Replacing an exponential by a rational function for a Yukawa well in three dimensions

(a) A particle in three dimensions has H = −∇² + V with V = −60e^(−r)/r (ħ²/2m = 1). E₀ is its lowest energy. Enclose E₀ using only rational arithmetic for the lower bound.
(b) E₀ is its lowest energy with angular momentum ℓ = 1. The rest is as in (a).
(c) E₀ is its lowest energy with angular momentum ℓ = 2. The rest is as in (a).

Bounds are rounded outwards (lower ones down, upper ones up). Gaps and percentages come from the rounded numbers as printed.

(a) The ground state has no node, so work among radial states. Here ∇²ψ = ψ″ + 2ψ′/r, with weight r².

For real W(r), integrating ‖ψ′ + Wψ‖² by parts gives H = A†A + U, with A = d/dr + W and U = V + div W − W², where div W = W′ + 2W/r (it is enough to treat ψ that vanish near r = 0). As A†A ≥ 0, E₀ ≥ inf U, and a number lies under U if the difference can be written with no negative term. Cutting the series of e^r makes the well deeper, so V may be replaced by a rational function under it.

With V ≥ −60/(r + r²) and W = (29r + 30)/(r + 1),
  div W − W² = −(841r³ + 1682r² + 783r − 60)/(r(r + 1)²)
  (r + 1)²(U + 843) = 2r² + 4r ≥ 0
so E₀ ≥ −843.

With V ≥ −60/(r + r² + r³/2) and W = 60(r + 1)/(r² + 2r + 2),
  div W − W² = −60(59r³ + 116r² + 52r − 4)/(r(r² + 2r + 2)²)
  (r² + 2r + 2)²(U + 4211/5) = 4211r⁴/5 + 16844r³/5 + 15988r²/5 − 1712r/5 + 44/5 = (r − 1/20)²(4211r²/5 + 172651r/50 + 3520) + 41593r²/2000 + 19349r/20000 ≥ 0
so E₀ ≥ −4211/5 = −842.2.

Upper bound. With the true V, ψ = e^(−ar) has ⟨H⟩ = a² − 60a(2a/(2a + 1))², least near a = 30.0. For a = 30, E₀ ≤ 900 − 1800(60/61)² < −841.467.

So −842.200 ≤ E₀ ≤ −841.467, a gap of 0.082% of the kinetic energy (899). Numerically (uncertified) E₀ ≈ −841.4681. On the same scale the lower bounds −843.000 and −842.200 miss it by 0.17% and 0.081%, and the upper by 0.00012%.

(b) Writing ψ = rYf(r), with Y a spherical harmonic, makes f a radial function in 5 dimensions, with ∇²f = f″ + 4f′/r and weight r⁴.

For real W(r), integrating ‖f′ + Wf‖² by parts gives H = A†A + U, with A = d/dr + W and U = V + div W − W², where div W = W′ + 4W/r (it is enough to treat f that vanish near r = 0).

With V ≥ −60/(r + r²) and W = (157r + 181)/(12(r + 1)),
  div W − W² = −(24649r³ + 49298r² + 16825r − 8688)/(144r(r + 1)²)
  r(r + 1)²(U + 1393/8) = 425r³/144 + 425r²/72 − 391r/144 + 1/3 = (r − 1/5)²(425r/144 + 85/12) + 1/20 ≥ 0
so E₀ ≥ −1393/8 = −174.125.

With V ≥ −60/(r + r² + r³/2) and W = (104r + 121)/(8(r + 1)),
  div W − W² = −(10816r³ + 21840r² + 7577r − 3872)/(64r(r + 1)²)
  r(r + 1)²(r² + 2r + 2)(U + 512/3) = 5r⁵/3 + 41r⁴/12 + 10709r³/192 + 1447r²/32 − 1387r/96 + 1 = (r − 1/8)²(5r³/3 + 23r²/6 + 1361r/24 + 6571/128) + 8(r − 5/32)² + 21/8192 ≥ 0
so E₀ ≥ −512/3 > −170.667.

Upper bound. With the true V, f = e^(−ar) has ⟨H⟩ = a² − 30a(2a/(2a + 1))⁴, least near a = 14.9. For a = 59/4, E₀ ≤ 3481/16 − (885/2)(59/61)⁴ < −169.696.

So −170.667 ≤ E₀ ≤ −169.696, a gap of 0.44% of the kinetic energy (221). Numerically (uncertified) E₀ ≈ −169.7109. On the same scale the lower bounds −174.125 and −170.667 miss it by 2.0% and 0.43%, and the upper by 0.0067%.

(c) Writing ψ = r²Yf(r), with Y a spherical harmonic, makes f a radial function in 7 dimensions, with ∇²f = f″ + 6f′/r and weight r⁶.

For real W(r), integrating ‖f′ + Wf‖² by parts gives H = A†A + U, with A = d/dr + W and U = V + div W − W², where div W = W′ + 6W/r (it is enough to treat f that vanish near r = 0).

With V ≥ −60/(r + r²) and W = (21r + 31)/(3(r + 1)),
  div W − W² = −(441r³ + 924r² + 55r − 558)/(9r(r + 1)²)
  r(r + 1)²(U + 225/4) = 29r³/4 + 59r²/6 − 355r/36 + 2 = (r − 1/3)²(29r/4 + 12) + (8/3)(r − 1/2)² ≥ 0
so E₀ ≥ −225/4 = −56.25.

With V ≥ −60/(r + r² + r³/2) and W = (35r + 52)/(5(r + 1)),
  div W − W² = −(1225r³ + 2590r² + 179r − 1560)/(25r(r + 1)²)
  r(r + 1)²(r² + 2r + 2)(U + 51) = 2r⁵ + 12r⁴/5 + 1116r³/25 + 672r²/25 − 688r/25 + 24/5 = 2r³(r + 3/5)² + (r − 1/3)²(1098r/25 + 297/10) + (1323/50)(r − 5/21)² ≥ 0
so E₀ ≥ −51.

Upper bound. With the true V, f = e^(−ar) has ⟨H⟩ = a² − 20a(2a/(2a + 1))⁶, least near a = 9.56. For a = 19/2, E₀ ≤ 361/4 − 190(19/20)⁶ < −49.417.

So −51.000 ≤ E₀ ≤ −49.417, a gap of 1.7% of the kinetic energy (91.4). Numerically (uncertified) E₀ ≈ −49.4429. On the same scale the lower bounds −56.250 and −51.000 miss it by 7.4% and 1.7%, and the upper by 0.028%.